TM gap above band 7 of a hexagonal photonic crystal of round rods, with plane group p6mm

Light in the plane of an infinite crystal obeys −∇²E = (2πν)² εE, for the field perpendicular to the plane, where ν is 1 over the vacuum wavelength. The cell is spanned by two unit vectors 120° apart. With centres in fractional coordinates, ε = 4 in discs of radius 0.18 centred at (1/3, 2/3) and (2/3, 1/3); and ε = 1 elsewhere. Bound max ν₇(k) and min ν₈(k) over the Brillouin zone.

Bounds, including that on |k|, are rounded outwards (lower ones down, upper ones up). So are the percentages that bound gap/midgap, which come from the printed bounds on ν.

Wave vectors are listed in the reciprocal basis, so exp(2πi G·r) is periodic for integers G = (h, j), and |G|² = (4/3)[h² + hj + j²]. The discs fill f = 2×π×0.18²/(√3/2) ≈ 0.2351 of the cell. So ε has mean 1.705 and Fourier coefficients 3 × f F S, where F = 2J₁(x)/x at x = 2π|G| × radius, and S is the mean of exp(−2πi G·r) over the centres. These are the first few, with each entry calculated from unrounded values:

G | G² | x | F | S | coefficient
(1, 0) | 4/3 | 1.31 | 0.801 | −0.5 | −0.283
(1, 1) | 4 | 2.26 | 0.483 | 1 | 0.341
(2, 0) | 16/3 | 2.61 | 0.358 | −0.5 | −0.126
(2, 1) | 28/3 | 3.46 | 0.090 | −0.5 | −0.032
(3, 0) | 12 | 3.92 | −0.017 | 1 | −0.012
(2, 2) | 16 | 4.52 | −0.105 | 1 | −0.074
(3, 1) | 52/3 | 4.71 | −0.119 | −0.5 | 0.042

Write [g] for a function's matrix in the kept plane waves. Ritz's method, with [ε], gives upper bounds. By Cauchy–Schwarz, multiplication by a positive g is at least the operator that is [1/g]⁻¹ on those waves and 0 on the rest. Apply that to g = c − ε, with a constant c > 4. The omitted waves then decouple and see ε = c. So replacing [ε] by c − [1/g]⁻¹ gives lower bounds, so long as each omitted wave has |k + G|² ≥ cν².

Symmetry and time reversal leave 1/12 of the zone, a triangle with corners Γ = (0, 0), M = (1/2, 0) and K = (1/3, 1/3). There |k| ≤ 0.667, so c = (least omitted |G| − 0.667)²/1.46², rounded down, serves up to ν = 1.46. Where a coarse search puts the edges:

waves | next G² | c | ν₇ at (3/8, 0) | ν₈ at (1/6, 1/6) | time
13 | 16/3 | 1.26 | ≤ 1.227, no lower bound | ≤ 1.331, no lower bound | 4 ms
43 | 52/3 | 5.73 | [1.108, 1.147] | [1.231, 1.269] | 10 ms
121 | 48 | 18.3 | [1.1378, 1.1422] | [1.2587, 1.2618] | 34 ms
349 | 388/3 | 53.7 | [1.14073, 1.14147] | [1.26065, 1.26111] | 0.3 s

With 349 waves, the symmetry points and corners have:

k | vacuum ν² | ν₇ | ν₈
Γ | 0, 4/3 (×6), 4 (×6) | [0.981, 0.982] | [1.357, 1.359]
M | 1/3 (×2), 1 (×2), 7/3 (×4) | [1.119, 1.120] | [1.309, 1.310]
K | 4/9 (×3), 16/9 (×3), 28/9 (×6) | [1.122, 1.124] | [1.373, 1.374]

The quadratic form is convex in k. So on a triangle, the top Ritz value in the centre's seven lowest states is greatest at a corner, and bounds ν₇ from above. Five triangles give ν₇ ≤ 1.1691:

corners | its ν there
Γ, (1/4, 0), (1/6, 1/6) | 0.9888, 1.1272, 1.1519
(1/6, 1/6), (1/3, 1/12), (1/4, 1/4) | 1.1555, 1.1435, 1.1282
(1/4, 0), M, (1/6, 1/6) | 1.1480, 1.1691, 1.1490
(1/4, 1/4), (1/3, 1/12), K | 1.1150, 1.1550, 1.1400
(1/3, 1/12), M, K | 1.1487, 1.1415, 1.1509

For ν₈, take the lower-bound form, replace it by its tangent in k at the centre, and add a large penalty, of rank seven, on its own seven lowest states there. The least eigenvalue is then at most ν₈², and concave in k, so it's least at a corner. Five triangles give ν₈ ≥ 1.2396:

corners | its ν there
Γ, (1/4, 0), (1/6, 1/6) | 1.3396, 1.2651, 1.2397
(1/6, 1/6), (1/3, 1/12), (1/4, 1/4) | 1.2396, 1.2680, 1.2848
(1/4, 0), M, (1/6, 1/6) | 1.2471, 1.2604, 1.2429
(1/4, 1/4), (1/3, 1/12), K | 1.2963, 1.2565, 1.3623
(1/3, 1/12), M, K | 1.2633, 1.2927, 1.3479

Now bisect the worst cell repeatedly, each half keeping its parent's bound if that is better.

triangles | max ν₇ ≤ | min ν₈ ≥ | gap/midgap ≥ | time
1 + 1 | 1.2155 | 1.1285 | not proved | 0.1 s
5 + 5 | 1.1691 | 1.2396 | 5.8% | 0.7 s
20 + 20 | 1.1477 | 1.2543 | 8.8% | 2.6 s
80 + 80 | 1.1446 | 1.2583 | 9.4% | 11 s
80 + 240 | 1.1446 | 1.2584 | 9.4% | 28 s

So 1.1446 < ν < 1.2584 has no TM mode. Conversely ν₇ ≥ 1.1437 at (11/32, 0) and ν₈ ≤ 1.2589 at (3/16, 11/64), which encloses both edges and limits the ratio to 9.6%. Before rounding, the cutoff's uncertainty in those two levels makes up 91% of the enclosures' combined width. Those two Ritz states hold 67% and 39% of their electric energy where ε = 4.

TE modes fill this gap: band 7 runs from below 1.021 at Γ to above 1.356 at K.

With 151 waves and other sizes:

radius | max ν₇ | min ν₈
0.15 | [1.244, 1.254] | [1.292, 1.296]
0.17 | [1.167, 1.175] | [1.270, 1.274]
0.19 | [1.115, 1.120] | [1.237, 1.243]
0.21 | [1.077, 1.081] | [1.189, 1.196]

Raising ε anywhere lowers every frequency, so 1.175 < ν < 1.237 stays free of TM modes even if each radius errs independently by up to 0.01.